Ground-state bootstrap of two planar rotors with chiral coupling

The angles φⱼ have period 2π, and nⱼ = −i ∂/∂φⱼ has no cut-off. H = n₁² + 2n₂² + V, with
  V = −6 cos φ₁ − 6 cos φ₂ − 2 cos 2φ₁ + sin(φ₁ − φ₂) − 2 cos 2φ₂.
Bound the ground energy E₀ on both sides.

Bounds are rounded outwards (lower ones down, upper ones up). Gaps and growth factors come from the printed numbers.

For an angle θ, write i[H, θ] = 2κm with [θ, m] = i, and V′ = i[m, V]. The stationarity of m sin tθ is the recursion 2κt⟨m cos tθ m⟩ = ⟨V′ sin tθ⟩ − ½κt³⟨cos tθ⟩. For instance, at t = 1:
  θ = 2φ₁: κ = 4, m = 0.5n₁, V′ = 3 sin φ₁ + 2 sin 2φ₁ + 0.5 cos(φ₁ − φ₂)
    ⟨m cos θ m⟩ = (4 + 6⟨cos φ₁⟩ − 8⟨cos 2φ₁⟩ + ⟨sin(φ₁ + φ₂)⟩ − 6⟨cos 3φ₁⟩ − 4⟨cos 4φ₁⟩ + ⟨sin(3φ₁ − φ₂)⟩)/32
  θ = φ₁: κ = 1, m = n₁, V′ = 6 sin φ₁ + 4 sin 2φ₁ + cos(φ₁ − φ₂)
    ⟨m cos θ m⟩ = 1.5 + 0.75⟨cos φ₁⟩ + 0.25⟨sin φ₂⟩ − 1.5⟨cos 2φ₁⟩ − ⟨cos 3φ₁⟩ + 0.25⟨sin(2φ₁ − φ₂)⟩
  θ = φ₁ − φ₂: κ = 3, m = (n₁ − 2n₂)/3, V′ = (6 sin φ₁ − 12 sin φ₂ + 4 sin 2φ₁ + 3 cos(φ₁ − φ₂) − 8 sin 2φ₂)/3
    ⟨m cos θ m⟩ = (12⟨cos φ₁⟩ + 6⟨cos φ₂⟩ + 12⟨cos(φ₁ + φ₂)⟩ − 9⟨cos(φ₁ − φ₂)⟩ − 6⟨cos(2φ₁ − φ₂)⟩ − 12⟨cos(φ₁ − 2φ₂)⟩ − 4⟨cos(3φ₁ − φ₂)⟩ + 3⟨sin(2φ₁ − 2φ₂)⟩ − 8⟨cos(φ₁ − 3φ₂)⟩)/36

For a real periodic F, H is the local energy ε = (H exp F)/exp F plus a positive form in the operators ∂ⱼ − ∂ⱼF. Take
  F = 2.49 cos φ₁ + 1.66 cos φ₂ − 0.04 cos 2φ₁ − 0.11 sin(φ₁ − φ₂) − 0.01 cos 2φ₂
  ∂₁F = −2.49 sin φ₁ + 0.08 sin 2φ₁ − 0.11 cos(φ₁ − φ₂)
  ∂₂F = −1.66 sin φ₂ + 0.11 cos(φ₁ − φ₂) + 0.02 sin 2φ₂
  ε = −5.8774 − 3.3108 cos φ₁ + 0.3652 sin φ₁ − 2.6136 cos φ₂ − 0.2739 sin φ₂ + 0.94005 cos 2φ₁ + 0.0044 sin(φ₁ + φ₂) + 0.67 sin(φ₁ − φ₂) + 0.6756 cos 2φ₂ − 0.1992 cos 3φ₁ − 0.2739 sin(2φ₁ − φ₂) − 0.3652 sin(φ₁ − 2φ₂) − 0.0664 cos 3φ₂ + 0.0032 cos 4φ₁ + 0.0088 sin(3φ₁ − φ₂) − 0.01815 cos(2φ₁ − 2φ₂) + 0.0044 sin(φ₁ − 3φ₂) + 0.0004 cos 4φ₂
A sum of squares proves ε ≥ −10.56, so E₀ ≥ −10.56.

At level L, an operator O combines products of up to L of V's exponentials, and of up to L − 1 with one nⱼ. Every state has ⟨O†O⟩ ≥ 0, and the ground state is stationary and has ⟨O†[H, O]⟩ ≥ 0 too. The least and greatest ⟨H⟩ that they allow bound E₀, by exactly checked semidefinite duals. The gap is from the lower bound to the best trial energy, relative to the zero-point energy, E₀ − min V ≈ 5.86.

L | operators | lower, from ⟨O†O⟩ alone | lower | upper | gap | seconds
1 | 13 | −10.237 | −10.235 | none | 0.0043 | 0.2
2 | 59 | −10.21073 | −10.210023 | −10.136 | 3.6×10⁻⁶ | 14

Trial states give E₀ ≤ −10.20904 (a product state) and E₀ ≤ −10.210002 (all |nⱼ| ≤ 15). With constraints left out at level 2:

restriction | lower | distance from the best trial energy grows by
only multiples of one term's angle | −10.21040 | ×19
⟨O†[H, O]⟩ ≥ 0 only at level 1, stationarity kept | −10.21067 | ×32
no new operator uses φ₁ | −10.210077 | ×3.6

The constraints bound other means too. The last two columns are uncertified.

mean of | certified at level 2, with ⟨H⟩ ≤ the trial energy | an optimum of ⟨O†O⟩ ≥ 0 at level 1 | product state
sin(φ₁ − φ₂) | [−0.11859, −0.11855] | −0.12 | −0.12
cos 2φ₁ | [0.64201, 0.64203] | 0.64 | 0.64
cos 2φ₂ | [0.51475, 0.51484] | 0.51 | 0.52
cos φ₁ | [0.89404, 0.89407] | 0.89 | 0.89

The harmonic approximation min V + ½Σω, with min V ≈ −16.071 and ω ≈ 5.30, 7.50, gives −9.671, which is provably too high.